Is there a gap in a qutrit chain with the moves 02 ↔ 12, 10 ↔ 20 and 11 ↔ 21?

Each site of an infinite chain has the states |0⟩, |1⟩, |2⟩, and H = Σhᵢ, where hᵢ acts on 2 consecutive sites as P₁ + P₂ + P₃ + (1/2)P₄, with orthogonal projectors on
P₁: 3|02⟩ + |12⟩
P₂: |10⟩ + 2|20⟩
P₃: |11⟩ − |21⟩
P₄: |22⟩
Bound Δ, the infimum of the positive spectrum over all finite defects and domain walls between zero-energy states.

All bounds are rounded outwards (lower ones down, upper ones up). The percentage width comes from the printed bounds, as does the percentage after “at least”, which is rounded down.

Up to period 3, the repeating pattern on which no term acts is 0.

Upper bounds. H maps a finite defect in such patterns only to other shapes and positions of it, and any positive level among these is at least Δ. A search of hundreds of defects for low levels gave this example:
- …000 1 000… reaches more than 1000 shapes. Keeping 3, 10, 40, 200, 1000 of them, always adding the narrowest neighbour (widths up to 2, 3, 4, 6, 7), and minimizing ⟨H²⟩/⟨H⟩, which ignores zero modes, gives Δ ≤ 0.106, 0.0868, 0.084711, 0.0846817, 0.0846816.

On 3 sites, h₁+h₂ splits the strings on which it acts into connected classes:
002 012 (and 2 more with this spectrum): [[9,3], [3,1]]/10, eigenvalues 0, 1
010 020 110 120 210 220: [[2,4,0,0,0,0], [4,17,0,3,0,0], [0,0,7,4,−5,0], [0,3,4,9,0,0], [0,0,−5,0,7,4], [0,0,0,0,4,13]]/10, characteristic polynomial 1250x⁶ − 6875x⁵ + 13875x⁴ − 12375x³ + 4515x² − 435x + 9, eigenvalues 0.0285, 0.103, 0.682, 1.20, …
011 021 111 121 211 221: [[5,−5,0,0,0,0], [−5,14,0,3,0,0], [0,0,10,−5,−5,0], [0,3,−5,6,0,0], [0,0,−5,0,10,−5], [0,0,0,0,−5,10]]/10, characteristic polynomial 320x⁶ − 1760x⁵ + 3600x⁴ − 3360x³ + 1416x² − 234x + 9, eigenvalues 0.0539, 0.280, 0.532, 1.17, …
022 122: [[14,3], [3,6]]/10, eigenvalues 1/2, 3/2
102 112 202 212: [[11,3,4,0], [3,6,0,−5], [4,0,17,3], [0,−5,3,6]]/10, characteristic polynomial 1000x⁴ − 4000x³ + 5000x² − 2000x + 81, eigenvalues 0.0455, 0.702, 1.30, 1.95
222: 1

Lower bounds. Let εₘ be the least nonzero level of m consecutive terms with open ends. Terms more than 1 apart commute, so their products are ≥ 0, and ‖h‖ ≤ 1. Squaring the block and adding its translates, as Knabe did, then gives Δ ≥ (mεₘ − 1)/(m − 1), which no length below makes positive. More flexibly, a semidefinite program makes Σᵢⱼhᵢhⱼ/(m − |i − j|) − γΣhᵢ/m + Y⊗1 − 1⊗Y ≥ 0 on the block, where Y acts on the excited states of m − 1 terms, within each class of strings that they connect. Over all translates Y cancels and only distant products are missing, so H² ≥ γH and Δ ≥ γ.
m | largest matrix | εₘ ≥ | in the class of | unknowns in Y | γ | seconds
2 | 6 | 0.0284 | 010 | 4 | fails (≈ −0.85) | 0.01
3 | 18 | 0.0284 | 0100 | 59 | 0.0830 | 0.05
4 | 54 | 0.0284 | 01000 | 488 | 0.0846739 | 0.2
5 | 162 | 0.0284 | 010000 | – | not run | 0.04

What mattered at m = 4. Each version of that inequality is limited by a worst block state (uncertified), whose products at distance 0, 1, … add up to about the best γ, in units of its energy. With Y = 0 it has 54, 46, ≈0, ≈0% of its energy on successive terms (averaged over degenerate states), whereas Y forces equal shares.
version | % of its energy in the leading parts of h | products by distance | γ
Y = 0 | P₂: 45, P₁: 28, P₄: 22, P₃: 5 | 0.891, −1.111, ≈0, ≈0 | none
no products beyond distance 1 | P₃: 48, P₄: 23, P₁: 17, P₂: 12 | 0.884, −0.911 | none
full | P₁: 45, P₂: 44, P₃: 10, P₄: 1 | 0.9929, −0.9179, 0.0095, 0.0001 | 0.0846739

So 0.0846739 ≤ Δ ≤ 0.0846816, a width of 0.0091% of the upper bound. The level ε₅ ≤ 0.0285, with 65, 35, ≈0, ≈0, ≈0% of its energy on successive terms (averaged over its degenerate states), lies at least 66% below Δ: the ends put it inside the bulk gap.